Casimir bounds for Fe₁₆ as a trivalent cage of 4 triangles, 2 pentagons, 2 hexagons and 2 heptagons

All 16 sites are Fe³⁺ (s = 5/2). H = Σ J Sᵢ·Sⱼ over 24 bonds (model values, cm⁻¹):
J = 50 on 1–2, 1–3, 1–6, 2–9, 4–13, 5–6, 6–7, 7–8, 8–9, 8–15, 9–10, 10–11, 11–12, 11–16, 14–16, 15–16
J = 20 on 2–3, 3–4, 4–5, 5–7, 10–12, 12–13, 13–14, 14–15
Bound E₀, the lowest of its 2.8×10¹² energies, by splitting H into solvable pieces.

Bounds are rounded outwards (lower ones down, upper ones up). Gaps, the slack and its shares come from the printed numbers.

If H is a sum of pieces, E₀ is at least the sum of their lowest eigenvalues. S(A) sums the spins on the sites A, so S(A)² = Σ s(s+1) + 2Σ Sᵢ·Sⱼ. Two such spins of sizes a and b, coupled to c (written a ⊗ b → c), have S(A)·S(B) = [c(c+1) − a(a+1) − b(b+1)]/2. Images are under the 4 symmetries generated by (1 6)(2 7)(3 5)(8 9)(10 15)(11 16)(12 14) and (1 11)(2 10)(3 12)(4 13)(5 14)(6 16)(7 15).

Minimizing each bond, E₀ ≥ −16×50×(5/2)×(5/2 + 1) − 8×20×(5/2)×(5/2 + 1) = −8400. That would need S₁·S(2,3,6) = −3×8.75 = −26.25, below its minimum −21.25.

A star is a site with some of its neighbours. A linear program shares the couplings among stars:
  25 S₁·S(2,3,6) ≥ −25×(5/2)×(15/2 + 1) = −531.25; likewise S₆·S(1,5,7), S₁₁·S(10,12,16) and S₁₆·S(11,14,15)
  10 S₂·S(1,3,9) ≥ −10×(5/2)×(15/2 + 1) = −212.5; likewise S₇·S(5,6,8), S₁₀·S(9,11,12) and S₁₅·S(8,14,16)
  20 S₄·S(3,5,13) ≥ −20×(5/2)×(15/2 + 1) = −425; likewise S₁₃·S(4,12,14)
  25 S₈·S(7,9,15) ≥ −25×(5/2)×(15/2 + 1) = −531.25; likewise S₉·S(2,8,10)
  15 S₁·S(2,3) ≥ −15×(5/2)×(5 + 1) = −225; likewise S₆·S(5,7), S₁₁·S(10,12) and S₁₆·S(14,15)
  10 S₃·S(1,2) ≥ −10×(5/2)×(5 + 1) = −150; likewise S₅·S(6,7), S₁₂·S(10,11) and S₁₄·S(15,16)
  15 S₈·S(7,15) ≥ −15×(5/2)×(5 + 1) = −225; likewise S₉·S(2,10)
  10 S₄·S₁₃ ≥ −10×(5/2)×(5/2 + 1) = −87.5
Pairs in several pieces get their full J: 25 + 15 + 10 = 50 on 1–2, 1–3, 2–9; 2×25 = 50 on 1–6, 8–9; 2×10 = 20 on 2–3; 2×20 + 10 = 50 on 4–13 (and pairs equivalent by symmetry). So E₀ ≥ −4×531.25 − 4×212.5 − 2×425 − 2×531.25 − 4×225 − 4×150 − 2×225 − 87.5 = −6925. No weights do better: ⟨Sᵢ·Sⱼ⟩ = −6.875 on 1–2, 2–3, 5–7, 6–7, 10–11, 10–12, 14–15, 15–16; −8.125 on 1–3, 5–6, 11–12, 14–16; −6.25 on 1–6, 3–4, 4–5, 8–9, 11–16, 12–13, 13–14; −7.5 on 2–9, 7–8, 8–15, 9–10; −8.75 on 4–13 obeys all such inequalities at this energy. But it makes S(1,2,3)² = 26.25 + 2×(−2×6.875 − 8.125) = −17.5, below its minimum 0.75.

Adding triangles:
  25 S₁·S(2,3,6) ≥ −25×(5/2)×(15/2 + 1) = −531.25; likewise S₆·S(1,5,7), S₁₁·S(10,12,16) and S₁₆·S(11,14,15)
  15 S₄·S(3,5,13) ≥ −15×(5/2)×(15/2 + 1) = −318.75; likewise S₁₃·S(4,12,14)
  25 S₈·S(7,9,15) ≥ −25×(5/2)×(15/2 + 1) = −531.25; likewise S₉·S(2,8,10)
  5 S₁·S(2,3) ≥ −5×(5/2)×(5 + 1) = −75; likewise S₆·S(5,7), S₁₁·S(10,12) and S₁₆·S(14,15)
  10 S(1,2,3)² ≥ 10×(1/2)×(3/2) = 7.5; likewise S(5,6,7)², S(10,11,12)² and S(14,15,16)²
  5 S₄·S(3,13) ≥ −5×(5/2)×(5 + 1) = −75; likewise S₄·S(5,13), S₁₃·S(4,12) and S₁₃·S(4,14)
  25 S₈·S(7,15) ≥ −25×(5/2)×(5 + 1) = −375; likewise S₉·S(2,10)
Pairs in several pieces get their full J: 25 + 20 + 5 = 50 on 1–2, 1–3; 2×25 = 50 on 1–6, 2–9, 8–9; 15 + 5 = 20 on 3–4; 2×15 + 4×5 = 50 on 4–13 (and pairs equivalent by symmetry). Subtract the squares' s(s+1) terms, 120×8.75 = 1050. So E₀ ≥ −4×531.25 − 2×318.75 − 2×531.25 − 4×75 + 4×7.5 − 4×75 − 2×375 − 1050 = −6195.

S(A)², S(B)² and S(A)·S(B) commute, so mixed pieces are solvable too, bonded or not:
  33 S₁·S(2,3,6) + 4 S(2,3,6)² is least at 5/2 ⊗ 15/2 → 5: 33×(−21.25) + 4×63.75 = −446.25 [4 images]
  −8 S₁·S(5,6,7) + 4 S(5,6,7)² is least at 5/2 ⊗ 5/2 → 5: −8×6.25 + 4×8.75 = −15 [4 images]
  20 S₄·S(3,5,13) ≥ −20×(5/2)×(15/2 + 1) = −425; likewise S₁₃·S(4,12,14)
  25 S₈·S(7,9,15) ≥ −25×(5/2)×(15/2 + 1) = −531.25; likewise S₉·S(2,8,10)
  9 S₁·S(2,3) + 2 S(2,3)² is least at 5/2 ⊗ 5 → 5/2: 9×(−15) + 2×30 = −75 [4 images]
  25 S₈·S(7,15) ≥ −25×(5/2)×(5 + 1) = −375; likewise S₉·S(2,10)
  10 S₄·S₁₃ ≥ −10×(5/2)×(5/2 + 1) = −87.5
Pairs in several pieces get their full J: 33 + 9 + 8 = 50 on 1–2, 1–3; 8 − 8 = 0 on 1–5, 1–7; 2×33 − 2×8 = 50 on 1–6; 2×8 + 4 = 20 on 2–3; 2×25 = 50 on 2–9, 8–9; 2×20 + 10 = 50 on 4–13 (and pairs equivalent by symmetry). Subtract the squares' s(s+1) terms, 112×8.75 = 980. So E₀ ≥ −4×446.25 − 4×15 − 2×425 − 2×531.25 − 4×75 − 2×375 − 87.5 − 980 = −5875.

Any state's mean energy bounds E₀ from above. A collinear state with 2, 3, 4, 6, 8, 10, 12, 16 down frustrates 2–3, 3–4, 5–7, 10–12, 13–14, 14–15 and gives −16×312.5 − 2×125 + 6×125 = −4500. In a coupled state Sᵢ acts as gᵢS(A) (projection theorem), with g = 1 at first. Joining A to B adds the energy K times the product S(A)·S(B), where K = Σ J gᵢgⱼ over the bonds between them:
  Align S(1,5,7) to 15/2: g = 1/3, inner bonds 20×6.25 = 125.
  Align S(2,8) to 5: g = 1/2.
  Align S(3,6) to 5: g = 1/2.
  Align S(9,15) to 5: g = 1/2.
  Align S(10,12,16) to 15/2: g = 1/3, inner bonds 20×6.25 = 125.
  Align S(11,14) to 5: g = 1/2.
  S(1,5,7) with S(3,6), 15/2 ⊗ 5 → 5/2: product (8.75 − 63.75 − 30)/2 = −42.5, K = 4×50×(1/3)×(1/2) = 100/3, energy −4250/3; g scales by (63.75 − 42.5)/8.75 = 17/7 and −10/7.
  S(10,12,16) with S(11,14), 15/2 ⊗ 5 → 5/2: product (8.75 − 63.75 − 30)/2 = −42.5, K = 4×50×(1/3)×(1/2) = 100/3, energy −4250/3; g scales by (63.75 − 42.5)/8.75 = 17/7 and −10/7.
  S₄ with S₁₃, 5/2 ⊗ 5/2 → 0: product (0 − 8.75 − 8.75)/2 = −8.75, K = 50, energy −437.5.
  S(2,8) with S(10,11,12,14,16), 5 ⊗ 5/2 → 15/2: product (63.75 − 30 − 8.75)/2 = 12.5, K = 0, energy 0; g scales by (30 + 12.5)/63.75 = 2/3 and 1/3.
  S(1,3,5,6,7) with S(9,15), 5/2 ⊗ 5 → 15/2: product (63.75 − 8.75 − 30)/2 = 12.5, K = 0, energy 0; g scales by (8.75 + 12.5)/63.75 = 1/3 and 2/3.
  S(1,3,5,6,7,9,15) with S(2,8,10,11,12,14,16), 15/2 ⊗ 15/2 → 0: product (0 − 63.75 − 63.75)/2 = −63.75, K = 4×50×(17/63)×(1/3) + 2×20×(−5/21)×(1/3) + 3×50×(1/3)×(1/3) = 850/27, energy −36125/18.
So E₀ ≤ 2×125 − 2×4250/3 − 437.5 − 36125/18 = −45250/9, with S = 0.

method | certified E₀ | relative gap to −5382.7
24 bonds | ≥ −8400.0 | 56%
+ 64 stars | ≥ −6925.0 | 29%
+ 4 triangles | ≥ −6195.0 | 15%
19 pieces as above | ≥ −5875.0 | 9.1%
best mixed pieces found on pairs, ≤ 6 connected sites, stars or bicliques (0.8 s) | ≥ −5737.7 | 6.6%
SDP, ⟨O†O⟩ ≥ 0 for O linear in the spins (36 moments, <0.1 s) | ≥ −6610.4 | 23%
SDP, O quadratic (1920 moments, 5 s) | ≥ −5426.2 | 0.81%
collinear | ≤ −4500.0 | 16%
coupled | ≤ −5027.7 | 6.6%
matrix-product state (80 multiplets kept, S = 0, 7 s) | ≤ −5382.7 | 0

Uncertified ⟨Sᵢ·Sⱼ⟩, averaged over images, in the matrix-product state (coupled state in brackets): −6.76 (−6.41) on 1–2, −6.27 (−7.08) on 1–3, −6.17 (−7.08) on 1–6, 4.10 (5.65) on 2–3, −7.02 (−6.41) on 2–9, −4.78 (0.00) on 3–4, −7.46 (−8.75) on 4–13, −6.59 (−7.08) on 8–9. The last split's slack, −5382.7 + 5875 = 492.3, divides among its pieces by how far their means in that state (from unrounded correlations) exceed their minima:
piece | mean | minimum | share with images
20 S₄·S(3,5,13) | −341 | −425 | 34%
33 S₁·S(2,3,6) + 4 S(2,3,6)² | −421.7 | −446.25 | 20%
−8 S₁·S(5,6,7) + 4 S(5,6,7)² | 9 | −15 | 20%
25 S₈·S(7,15) | −351 | −375 | 10%
9 S₁·S(2,3) + 2 S(2,3)² | −65.8 | −75 | 7%
25 S₈·S(7,9,15) | −516 | −531.25 | 6%
10 S₄·S₁₃ | −75 | −87.5 | 3%